Bosons at fillings 1, 2 and 10 of the lowest Landau level, with softened Coulomb repulsion and a contact force

Spinless bosons on the infinite plane are confined to the lowest Landau level, with ν particles per flux quantum. Lengths are in magnetic lengths. The Coulomb law is softened over a length 2. The pair potential is v(r) = 0.5 × 1/√(r² + 4), with transform v̂(k) = 0.5 × 2π exp(−2k)/k. A contact force adds the pseudopotential V₀ = 1. We bound ε, the least interaction energy per particle less the uniform mean field, in this projected model.

Bounds are rounded outwards: lower ones and their terms down, and upper ones (the trial states' energies) up. Gaps and percentages come from the printed numbers.

The guiding centres Rⱼ have a structure factor s = ⟨|Σⱼ exp(ik·Rⱼ)|²⟩/N ≥ 0, averaged over angles and without the mean density's peak. Write x = k² and [f] = ∫s f exp(−x/2) dx. A particle has on average aₘ = 2ν − 2(−1)ᵐ + [Lₘ] ≥ 0 partners of relative angular momentum m, with Laguerre's Lₘ(x). The statistics make aₘ = 0 for odd m. With U = 1 + v̂/(4π), ε = ε₀ + [U]/2, where ε₀ = −½∫U exp(−x/2) dx = −1.106, rounded down. Since s ≥ 0, any W ≤ U has [W] ≤ [U]. A certificate is a W whose moment the constraints bound from below. Interval arithmetic proves each inequality for all x > 0.

ν = 1.
W = −0.17L₁ + 0.02L₃ = −0.15 + 0.11x + 0.06x²/2 − 0.02x³/6 ≤ U

x | 0.5 | 1 | 2 | 4 | 7.4 | 10 | 15
U | 1.086 | 1.034 | 1.010 | 1.002 | 1.000 | 1.000 | 1.000
W | −0.088 | −0.013 | 0.163 | 0.557 | 0.956 | 0.617 | −3.000

So [W] = 0.3 + 0.3ν, and ε ≥ −1.106 + 0.300 = −0.806.

ν = 2.
W = −0.178L₁ + 0.023L₃ = −0.155 + 0.109x + 0.069x²/2 − 0.023x³/6 ≤ U

x | 0.5 | 1 | 2 | 4 | 7.4 | 10 | 15
U | 1.086 | 1.034 | 1.010 | 1.002 | 1.000 | 1.000 | 1.000
W | −0.092 | −0.015 | 0.170 | 0.588 | 0.987 | 0.552 | −3.695

So [W] = 0.31 + 0.31ν, and ε ≥ −1.106 + 0.465 = −0.641.

ν = 10. Use the same certificate.

So [W] = 0.31 + 0.31ν, and ε ≥ −1.106 + 1.705 = 0.599.

From above, a condensate with one vortex in each cell of area 2π has ε = νΣU(G²) exp(−G²/2), over nonzero reciprocal vectors. The triangular lattice's first shells, of six each, have G² = 4π/√3 times 1, 3 and 4, where U = 1.000, 1.000 and 1.000. The table sums all shells, unrounded.

State | ν = 1 | ν = 2 | ν = 10
triangular vortex lattice | 0.16 | 0.32 | 1.60
square vortex lattice | 0.19 | 0.37 | 1.81

Optimized lower bounds follow, first from the pair constraints up to a given m, and last with one group of them left out.

Constraints | ν = 1 | ν = 2 | ν = 10 | Time
s ≥ 0 alone | −1.11 | −1.11 | −1.11 | –
m ≤ 1 | −1.11 | −1.11 | −1.11 | 0.02 s
m ≤ 3 | −0.80 | −0.64 | 0.62 | 0.03 s
m ≤ 5 | −0.76 | −0.60 | 0.67 | 0.04 s
m ≤ 7 | −0.76 | −0.60 | 0.67 | 0.05 s
m ≤ 11 | −0.75 | −0.60 | 0.68 | 0.05 s
m ≤ 15 | −0.75 | −0.60 | 0.68 | 0.05 s
m ≤ 19 | −0.75 | −0.60 | 0.68 | 0.07 s
m ≤ 19 without the statistics' zeros | −1.11 | −1.11 | −1.11 | –
m ≤ 19 without aₘ ≥ 0 | −0.79 | −0.63 | 0.65 | –

With gaps relative to |ε₀|:
At ν = 1, −0.75 ≤ ε ≤ 0.16 (82%).
At ν = 2, −0.60 ≤ ε ≤ 0.32 (83%).
At ν = 10, 0.68 ≤ ε ≤ 1.60 (83%).

The first amplitudes at the relaxations' optima are uncertified, and 0 means under 0.0005.

m | 0 | 2 | 4 | 6
pseudopotential Vₘ | 1.19 | 0.134 | 0.107 | 0.0921
ν = 1: aₘ with pair constraints | 0.72 | 7.38 | 0 | 4.36
in the best trial state | 2.32 | 6.13 | 0 | 8.57
ν = 2: aₘ with pair constraints | 3.03 | 13.55 | 0 | 12.36
in the best trial state | 4.64 | 12.26 | 0 | 17.14
ν = 10: aₘ with pair constraints | 21.58 | 62.65 | 0 | 80.25
in the best trial state | 23.19 | 61.31 | 0 | 85.71